Whole electrons as constraints: AlS⁻ as its bond stretches, (10e, 8o)

The bond length is set to r = 2.09, 3, 3.6 and 4.2 Å. At each point H is the Coulomb Hamiltonian of 10 electrons in the 8 active orbitals of a ¹A₁ CASSCF/cc-pVTZ solution, with 10 inner orbitals (6 a₁, 2 b₁, 2 b₂) kept full. This finite model is defined by its integrals in double precision, and its lower bounds say nothing about the continuum.

The active orbitals are rotated to diagonalize their Löwdin population on one side of the bond, A (Al), assigned to A if that exceeds ½, and made natural within each side. At 4.2 Å, A has orbitals 1, 2, 3 and 4 of these (C2v labels):
1 (a₁): Al 3sσ
2 (b₁): Al 3pπ
3 (a₁): Al 3p
4 (b₂): Al 3pπ
5 (a₁): S 3sσ
6 (b₂): S 3pπ
7 (a₁): S 3pσ
8 (b₁): S 3pπ

E(r) is H's lowest singlet eigenvalue, in millihartree (mEh) from −639.600 hartree, and the stretching energy is E(4.2 Å) − E(2.09 Å). Do the density-matrix lower bounds share out fractions of an electron, and what does it buy to forbid that?

Energy bounds are rounded outwards (lower ones down, upper ones up). The gaps and percentages that follow come from the printed numbers.

⟨H⟩ is linear in the one- and two-electron density matrices (the moments), so its minimum under conditions that every state obeys is a lower bound, here certified in interval arithmetic. The minimizing moments are called the optimum. With annihilators a, occupations n = a†a and their total N, ⟨B†B⟩ ≥ 0 for any linear combination B of monomials aa (D), a†a† (Q) or a†a (G). For aaa (T1) or a†aa (T2), the three-electron terms cancel in ⟨B†B + BB†⟩ ≥ 0. The moments are spin-invariant, and obey the sum rules ⟨X(N − 10)⟩ = ⟨XS_z⟩ = 0 for X = 1 or a†a.

A count K, meaning a sum of occupations with integer coefficients, has integer eigenvalues, so ⟨(K − j)(K − j − 1)⟩ ≥ 0 for every whole j. This cut is linear in the moments. It says that if ⟨K⟩ has the fractional part f, then K's variance is at least f(1 − f), where G only asks for 0.

Full CI gives a numerically exact trial state Ψ, and a stretching energy of 155.617 mEh. Each lower bound below is followed by its gap to the trial energy, as a share of that. N_A counts the active electrons on A, and is listed by its mean and variance (rounded and uncertified). A ! marks a variance that no state could have.
r | E ≤ | N_A in Ψ | E ≥ by DQG | its N_A | E ≥ by DQG+T1+T2 | its N_A
2.09 Å | 0.146 | 3.538, 0.723 | −4.55 (3.0%) | 3.540, 0.716 | −0.011 (0.10%) | 3.538, 0.721
3 Å | 88.488 | 3.387, 0.461 | 78.93 (6.1%) | 3.410, 0.422 | 87.270 (0.78%) | 3.392, 0.444
3.6 Å | 138.20 | 3.224, 0.268 | 123.51 (9.4%) | 3.299, 0.205 ! | 134.12 (2.6%) | 3.276, 0.224
4.2 Å | 155.763 | 3.036, 0.038 | 148.43 (4.7%) | 3.092, 0.042 ! | 155.636 (0.082%) | 3.041, 0.039
So at 4.2 Å, DQG shares the charge between the sides as no state or mixture of states could. (A's number of orbitals is 4 at 4.2 Å but 3 at 2.09 Å, which shifts N_A between rows by itself.)

At 4.2 Å, Ψ has the leading weights |21002221⟩ 0.910, |21102211⟩ 0.032, |01022221⟩ 0.023, |11102221⟩ 0.014 (digits are occupations), and the mean occupations 1.91, 1.00, 0.08, 0.05, 2.00, 2.00, 1.96, 1.00. The DQG optimum has 1.89, 1.00, 0.11, 0.08, 2.00, 1.88, 1.93, 1.11. A search over coefficients 0 and ±1 now adds, at first one at a time, cuts that are violated by over 0.001 (n with no arrow counts both spins). Each line describes the optimum under the cuts above it, only the first few are shown, and a sum marked ≈ was taken before rounding. From DQG, each line's cut is the best of up to six tried, except an opening one for N_A.

From DQG, where E ≥ 148.43:
K = N_A = n₁ + n₂ + n₃ + n₄ has the mean 1.894 + 1.003 + 0.111 + 0.085 ≈ 3.092 and, from its terms' variances and covariances, the variance 0.199 + 0.016 + 0.139 + 0.147 + 2(0.013 − 0.096 − 0.133 − 0.016 − 0.013 + 0.015) ≈ 0.042, below 0.092×0.908 = 0.084 (in Ψ, 3.036 and 0.038). Imposing ⟨(K − 3)(K − 4)⟩ ≥ 0 gives E ≥ 149.39, with 13% of the gap closed.
K = n₁ + n₃ + n₄ has the mean 2.0739 and the variance 0.0598, below 0.0739×0.9261 = 0.0684 (in Ψ, 2.0380 and 0.0371). Imposing ⟨(K − 2)(K − 3)⟩ ≥ 0 gives E ≥ 149.46, with 14% of the gap closed so far.
K = n₁↑ + n₃↓ − n₁↓ has the mean 0.0536 and the variance 0.0459, below 0.0536×0.9464 = 0.0507 (in Ψ, 0.0377 and 0.0458). Imposing ⟨K(K − 1)⟩ ≥ 0 gives E ≥ 149.80, with 19% of the gap closed so far.
K = n₁↑ + n₂↓ + n₃↓ + n₄↑ + n₅↑ + n₇↓ has the mean 3.494 and the variance 0.236, below 0.494×0.506 = 0.250 (in Ψ, 3.501 and 0.256). Imposing ⟨(K − 3)(K − 4)⟩ ≥ 0 gives E ≥ 149.90, with 20% of the gap closed so far.
K = n₁↓ + n₂↑ + n₃↑ + n₄↓ + n₈↑ has the mean 2.0418 and the variance 0.0333, below 0.0418×0.9582 = 0.0401 (in Ψ, 2.0191 and 0.0326). Imposing ⟨(K − 2)(K − 3)⟩ ≥ 0 gives E ≥ 149.95, with 21% of the gap closed so far.

At 3 Å, the orbitals are 1 [Al 3sσ, a₁], 2 [Al 3pσ, a₁], 3 [Al 3pπ, b₁], 4 [Al 3pπ, b₂], 5 [S 3sσ, a₁], 6 [S 3pπ, b₁], 7 [S 3pπ, b₂] and 8 [S 3pσ, a₁], with the first 4 on A. Ψ has the leading weights |21002221⟩ 0.209, |20012212⟩ 0.139, |20102122⟩ 0.139, |21012211⟩ 0.135, and the mean occupations 1.97, 0.62, 0.40, 0.40, 1.99, 1.62, 1.62, 1.39. The DQG optimum has 1.95, 0.63, 0.42, 0.42, 1.99, 1.60, 1.60, 1.39.

From DQG, where E ≥ 78.93:
K = n₁↑ + n₂ + n₅ + n₈ has the mean 4.9854 and the variance 0.0063, below 0.9854×0.0146 = 0.0144 (in Ψ, 4.9919 and 0.0191). Imposing ⟨(K − 4)(K − 5)⟩ ≥ 0 gives E ≥ 79.02, with 0.9% of the gap closed.
K = n₁↑ + n₈↑ − n₁↓ has the mean 0.6961 and the variance 0.2104, below 0.6961×0.3039 = 0.2115 (in Ψ, 0.6942 and 0.2141). Imposing ⟨K(K − 1)⟩ ≥ 0 gains next to nothing.

The lower bounds after up to 27 such cuts each (at most 12 a round), with the share of each gap that the cut for N_A alone closes, and that all of them close (– if the search found none violated by over 0.001 at the start, or there was no gap):
r | DQG and cuts | N_A alone | all cuts | DQG+T1+T2 and cuts | N_A alone | all cuts
2.09 Å | −4.49 (3.0%) | – | 1.3% | −0.011 (0.10%) | – | –
3 Å | 79.03 (6.1%) | – | 1.0% | 87.270 (0.78%) | – | –
3.6 Å | 124.38 (8.9%) | 0.1% (E ≥ 123.52) | 5.9% | 134.12 (2.6%) | – | –
4.2 Å | 149.97 (3.7%) | 13% (E ≥ 149.39) | 21% | 155.636 (0.082%) | – | –

At 4.2 Å, DQG with cuts (11 s, the whole search included) is still looser than DQG+T1+T2 without (3.4 s). In this orbital space the stretching energy is at least 148.43 − 0.146 = 148.284 mEh by DQG, and at least 155.636 − 0.146 = 155.49 by DQG+T1+T2.